The ground-state spin of Fe₇ as a sulfide-bridged trigonal prism with one end capped

Sites 1, 5, 6, 7 are Fe³⁺ (s = 5/2); sites 2, 3, 4 are Fe²⁺ (s = 2). H = Σ J Sᵢ·Sⱼ over 12 bonds (model values, cm⁻¹):
J = 250 on 1–2, 1–3, 1–4, 5–6, 5–7, 6–7
J = 150 on 2–3, 2–4, 2–5, 3–4, 3–6, 4–7
Without diagonalizing, which total spin from 0 to 16 has the least energy E(S)? M is the total Sᶻ.

Bounds, including those in the coupled state's steps, are rounded outwards (lower ones down, upper ones up) unless marked “about”. Differences and the percentage come from the printed bounds.

Lieb–Mattis fails on the loop 1–2–3–1, with its 3 antiferromagnetic bonds. A best collinear state turns 3, 4, 5 down and frustrates 1–2, 3–4, 6–7, for an energy −12487.5 + 2×3412.5 = −5662.5 and |M| = 3.

S(A) sums the spins on the sites A, and a ⊗ b → c gives the sizes of two spins and of their sum. In a coupled state Sᵢ acts as gᵢS(A) (projection theorem), with g = 1 at first. Joining A to B adds the energy K times the product S(A)·S(B), where K = Σ J gᵢgⱼ over the bonds between them:
  Align S(1,6) to 5: g = 1/2.
  Align S(2,7) to 9/2: g = 4/9 for s = 2 and 5/9 for s = 5/2.
  Align S(4,5) to 9/2: g = 4/9 for s = 2 and 5/9 for s = 5/2.
  S(1,6) with S₃, 5 ⊗ 2 → 3: product (12 − 30 − 6)/2 = −12, K = 250×(1/2) + 150×(1/2) = 200, energy −2400; g scales by (30 − 12)/12 = 3/2 and −1/2.
  S(1,3,6) with S(4,5), 3 ⊗ 9/2 → 9/2: product (24.75 − 12 − 24.75)/2 = −6, K = 250×(4/9)×(3/4) + 150×(−1/2)×(4/9) + 250×(5/9)×(3/4) = 925/6, energy −925; g scales by (12 − 6)/24.75 = 8/33 and 25/33.
  S(1,3,4,5,6) with S(2,7), 9/2 ⊗ 9/2 → 0: product (0 − 24.75 − 24.75)/2 = −24.75, K > 174.392, energy < −4316.2.
So min E ≤ −2400 − 925 − 4316.2 = −7641.2, with S = 0. A matrix-product state certifies E(0) ≤ −8030.3. Any sector with a lower bound above that is out.

Split H − 875M into solvable pieces, whose minima add up to a lower bound. M′ is a piece's own M:
  150 S₂·S₅ − 250M′ is least at 2 ⊗ 5/2 → 3/2: 150×(−5.5) − 250×(3/2) = −1200; likewise S₃·S₆ and S₄·S₇
  50 S(1,2,3)² − 250M′ is least at spin 3/2: 50×3.75 − 250×(3/2) = −187.5; likewise S(1,2,4)² and S(1,3,4)²
  125 S(5,6,7)² − 625M′ is least at spin 3/2: 125×3.75 − 625×(3/2) = −468.75
  25 S(1,2,3,4)² − 125M′ is least at spin 3/2: 25×3.75 − 125×(3/2) = −93.75
Bonds in several pieces get their full J: 2×100 + 50 = 250 on 1–2; 100 + 50 = 150 on 2–3 (and bonds equivalent by symmetry). The pieces' fields total 3×250 + 125 = 875 on 1, 2, 3, 4; 625 + 250 = 875 on 5, 6, 7. Subtract the squares' s(s+1) terms, 7062.5. The sum is −3×1200 − 3×187.5 − 468.75 − 93.75 − 7062.5 = −11787.5, so at M = S, E(S) ≥ −11787.5 + 875S. That reaches −8030.3 at S ≈ 4.29, and excludes S ≥ 5.

A moment bound minimizes ⟨H⟩ requiring only ⟨O†O⟩ ≥ 0 for spin polynomials O of a given degree (at degree 3, scalars and vectors on connected sites), and that S² acts as S(S+1) in the moments used. Optimality adds two facts about a sector's lowest state: ⟨[H, Sᵢ·Sⱼ×Sₖ]⟩ = 0, and ⟨[O, [H, O]]⟩ ≥ 0 for O = Σ c Sᵢ·Sⱼ. Certified bounds on E(S) (costs are for S = 0), with a dash where one wasn't run:
S | multiplets | degree 1 (6 moments, <0.1 s) ≥ | degree 2 (56, <0.1 s) ≥ | + optimality (56, <0.1 s) ≥ | + degree 3 (286, 0.9 s) ≥ | trial ≤
0 | 381 | −9221.1 | −8247.1 | −8234.7 | −8099.4 | −8030.3
1 | 1090 | −9077.6 | −8122.1 | −8107.4 | −7972.4 | −7928.7
2 | 1650 | −8782.4 | −7838.1 | – | – | –
3 | 1995 | −8339.6 | −7399.3 | – | – | –
4 | 2105 | −7749.2 | – | – | – | –
The spins not listed are already excluded.

Degree 1 removes S = 4; degree 2 removes S = 2 and 3; optimality removes none; degree 3 removes S = 1. E(0) is enclosed to 69.1 cm⁻¹ (0.86% of 8030.3). So the ground state has S = 0, and not the collinear 3. The lowest level of another spin lies between −7972.4 + 8030.3 = 57.9 and −7928.7 + 8099.4 = 170.7 cm⁻¹ higher. In H − hM, no higher spin crosses before h = 57.9 cm⁻¹, about 62 T at g = 2 (0.9337 cm⁻¹ per tesla).

Uncertified, symmetrized ⟨Sᵢ·Sⱼ⟩ at S = 0 in the last relaxation (trial state in brackets), for one bond of each symmetry class: −3.45 (−3.40) on 1–2, −0.53 (−0.58) on 2–3, −5.23 (−5.11) on 2–5, −3.90 (−3.90) on 5–6.